Bounds on He₃H⁵⁺ (line, R = 1.25 bohr) carried over from other molecules

Two electrons move in the continuum around fixed nuclei: He(1), He(2), He(3) and H lie on a line in that order, with spacing R, where R = 1.25. In atomic units Ĥ = h₁ + h₂ + 1/r₁₂, with h = −∇²/2 − 2/r_He(1) − 2/r_He(2) − 2/r_He(3) − 1/r_H. Energies omit the nuclear repulsion, 2/1.25 + 2·4/1.25 + 2/2.5 + 4/2.5 + 2/3.75 ≈ 10.933. The point group is C∞v, of whose rotations about the z axis only multiples of 45° are used to sort the states. How well do certified results for other charges and sizes bound the energy E of its lowest singlet and triplet, with no new integral?

Bounds are rounded outwards (lower ones down, upper ones up), with L/κ and its weighted sum rounded down and the cost of missing charge up. Percentages come from the printed numbers.

Let another molecule have the certified lower bound L, and fit on some of these centres when enlarged κ times. Scaling gives κT − ΣZ/r + 1/r₁₂ ≥ L/κ with its charges Z, where T is the kinetic energy. From a library of solved molecules of comparable charge and size, a linear program picks some, with weights w that use no more repulsion than Ĥ has (Σw ≤ 1), and leave a share t = 1 − Σwκ ≥ 0 of T. If charges totalling z are missing once w is rounded down, they and tT are bounded like a hydrogenic atom, which costs z²/t for singlets and 5z²/(8t) for triplets. Then E is at least Σ wL/κ less that cost. Each row names a molecule, its charges and the centres that it is put on, and κ is the first two centres' distance here over that in the molecule (rounded up if irrational).

singlets of diatomics | L | κ | Z at He(1) | Z at He(2) | Z at He(3) | Z at H | L/κ | w
Li₂⁴⁺ (3, 3) on He(1), He(3) | −10.670 | 2.5/3 = 5/6 | 3 | 0 | 3 | 0 | −12.804 | 0.327
Li₂⁴⁺ (3, 3) on He(2), H | −10.670 | 2.5/3 = 5/6 | 0 | 3 | 0 | 3 | −12.804 | 0.304
Be₂⁶⁺ (4, 4) on He(1), He(2) | −23.854 | 1.25/1 = 1.25 | 4 | 4 | 0 | 0 | −19.084 | 0.122
Be₂⁶⁺ (4, 4) on He(2), He(3) | −23.854 | 1.25/1 = 1.25 | 0 | 4 | 4 | 0 | −19.084 | 0.122
B₂⁸⁺ (5, 5) on He(1), He(3) | −29.508 | 2.5/2 = 1.25 | 5 | 0 | 5 | 0 | −23.607 | 0.105
CB⁹⁺ (6, 5) on He(2), H | −40.480 | 2.5/1.25 = 2 | 0 | 6 | 0 | 5 | −20.240 | 0.017
weighted sum |  | 11953/12000 | 1.994 | 1.99 | 1.994 | 0.997 | −15.5587 | 0.997

With z = 0.006 + 0.01 + 0.006 + 0.003 and t = 47/12000, E ≥ −15.5587 − 0.1596 = −15.7183.

singlets of up to three centres | L | κ | Z at He(1) | Z at He(2) | Z at He(3) | Z at H | L/κ | w
Li₂He⁶⁺ (2, 3, 3) on He(1), He(2), H | −14.513 | 1.25/1 = 1.25 | 2 | 3 | 0 | 3 | −11.611 | 0.137
Li₂He⁶⁺ (2, 3, 3) on H, He(3), He(1) | −14.513 | 1.25/1 = 1.25 | 3 | 0 | 3 | 2 | −11.611 | 0.087
He₃⁴⁺ (2, 2, 2) on He(1), He(2), He(3) | −7.305 | 1.25/2 = 0.625 | 2 | 2 | 2 | 0 | −11.688 | 0.3
Li₂He⁶⁺ (3, 2, 3) on He(1), He(2), He(3) | −16.278 | 1.25/1 = 1.25 | 3 | 2 | 3 | 0 | −13.023 | 0.287
Li₂He⁶⁺ (3, 2, 3) on He(2), He(3), H | −16.278 | 1.25/1 = 1.25 | 0 | 3 | 2 | 3 | −13.023 | 0.137
weighted sum |  | 0.9975 | 1.996 | 1.996 | 1.996 | 0.996 | −11.6291 | 0.948

With z = 0.004 + 0.004 + 0.004 + 0.004 and t = 0.0025, E ≥ −11.6291 − 0.1024 = −11.7315.

singlets of up to four centres | L | κ | Z at He(1) | Z at He(2) | Z at He(3) | Z at H | L/κ | w
He₃⁴⁺ (2, 2, 2) on He(1), He(2), He(3) | −9.624 | 1.25/1.25 = 1 | 2 | 2 | 2 | 0 | −9.624 | 0.5
He₄⁶⁺ (2, 2, 2, 2) on He(1), He(2), He(3), H | −11.677 | 1.25/1.25 = 1 | 2 | 2 | 2 | 2 | −11.677 | 0.5
weighted sum |  | 1 | 2 | 2 | 2 | 1 | −10.6505 | 1

No charge is missing, so E ≥ −10.6505. From above, the library's best singlet trial function for this shape, that of Li₃H⁸⁺ (3, 3, 3, 1) on He(1), He(2), He(3), H, with κ = 1.25, has T ≤ 8.064, 1/r₁₂ ≤ 1.301 and Σ1/r ≥ 2.262 at He(1), 4.573 at He(2), 2.950 at He(3) and 1.175 at H, so E ≤ 8.064/1.25² + (1.301 − 2·2.262 − 2·4.573 − 2·2.950 − 1.175)/1.25 ≤ −10.394.

triplets of diatomics | L | κ | Z at He(1) | Z at He(2) | Z at He(3) | Z at H | L/κ | w
Li₂⁴⁺ (3, 3) on He(1), He(3) | −10.670 | 2.5/3 = 5/6 | 3 | 0 | 3 | 0 | −12.804 | 0.437
BeLi⁵⁺ (4, 3) on He(2), H | −14.909 | 2.5/2.5 = 1 | 0 | 4 | 0 | 3 | −14.909 | 0.313
Be₂⁶⁺ (4, 4) on He(1), He(2) | −22.842 | 1.25/1 = 1.25 | 4 | 4 | 0 | 0 | −18.274 | 0.08
Be₂⁶⁺ (4, 4) on He(2), He(3) | −22.842 | 1.25/1 = 1.25 | 0 | 4 | 4 | 0 | −18.274 | 0.08
B₂⁸⁺ (5, 5) on He(1), He(3) | −29.508 | 2.5/2 = 1.25 | 5 | 0 | 5 | 0 | −23.607 | 0.072
NBe⁹⁺ (7, 4) on He(2), H | −40.643 | 2.5/1.25 = 2 | 0 | 7 | 0 | 4 | −20.322 | 0.014
weighted sum |  | 5971/6000 | 1.991 | 1.99 | 1.991 | 0.995 | −15.1700 | 0.996

With z = 0.009 + 0.01 + 0.009 + 0.005 and t = 29/6000, E ≥ −15.1700 − 0.1409 = −15.3109.

triplets of up to three centres | L | κ | Z at He(1) | Z at He(2) | Z at He(3) | Z at H | L/κ | w
He₃⁴⁺ (2, 2, 2) on He(1), He(2), H | −7.676 | 1.25/1.25 = 1 | 2 | 2 | 0 | 2 | −7.676 | 0.15
He₃⁴⁺ (2, 2, 2) on H, He(3), He(1) | −7.676 | 1.25/1.25 = 1 | 2 | 0 | 2 | 2 | −7.676 | 0.15
He₃⁴⁺ (2, 2, 2) on He(1), He(2), He(3) | −9.038 | 1.25/1.25 = 1 | 2 | 2 | 2 | 0 | −9.038 | 0.2
He₃⁴⁺ (2, 2, 2) on He(1), He(2), He(3) | −7.153 | 1.25/2 = 0.625 | 2 | 2 | 2 | 0 | −11.445 | 0.3
Be₂Li⁹⁺ (4, 3, 4) on He(1), He(2), He(3) | −28.916 | 1.25/0.8 = 1.5625 | 4 | 3 | 4 | 0 | −18.507 | 0.1
Be₂Li⁹⁺ (4, 3, 4) on He(2), He(3), H | −28.916 | 1.25/0.8 = 1.5625 | 0 | 4 | 3 | 4 | −18.507 | 0.1
weighted sum |  | 1 | 2 | 2 | 2 | 1 | −11.2453 | 1

No charge is missing, so E ≥ −11.2453.

triplets of up to four centres | L | κ | Z at He(1) | Z at He(2) | Z at He(3) | Z at H | L/κ | w
He₃⁴⁺ (2, 2, 2) on He(1), He(2), He(3) | −9.038 | 1.25/1.25 = 1 | 2 | 2 | 2 | 0 | −9.038 | 0.5
He₄⁶⁺ (2, 2, 2, 2) on He(1), He(2), He(3), H | −11.301 | 1.25/1.25 = 1 | 2 | 2 | 2 | 2 | −11.301 | 0.5
weighted sum |  | 1 | 2 | 2 | 2 | 1 | −10.1695 | 1

No charge is missing, so E ≥ −10.1695. From above, the library's best triplet trial function for this shape, that of Li₃H⁸⁺ (3, 3, 3, 1) on He(1), He(2), He(3), H, with κ = 1.25, has T ≤ 9.389, 1/r₁₂ ≤ 0.796 and Σ1/r ≥ 2.653 at He(1), 3.556 at He(2), 3.481 at He(3) and 1.295 at H, so E ≤ 9.389/1.25² + (0.796 − 2·2.653 − 2·3.556 − 2·3.481 − 1.295)/1.25 ≤ −9.894.

Solving this system directly shows the losses. In brackets is each bound's distance from the direct upper bound, relative to the ionization energy (the ion's ground energy, from a separate trial function, less this level's upper bound: −5.782 + 10.549 = 4.767 for ¹Σ⁺, −5.782 + 10.044 = 4.262 for ³Σ⁺):

spin | direct enclosure | direct, without electron repulsion | carried lower bounds | carried upper bound
singlet | [−10.549580, −10.549350] | −11.578 (22%) | −15.7183 (108%), −11.7315 (25%), −10.6505 (2.1%) | −10.394 (3.3%)
triplet | [−10.044971, −10.044779] | −10.663 (15%) | −15.3109 (124%), −11.2453 (28%), −10.1695 (2.9%) | −9.894 (3.5%)

The carried bounds alone put the triplet at least 0.2245 above the singlet.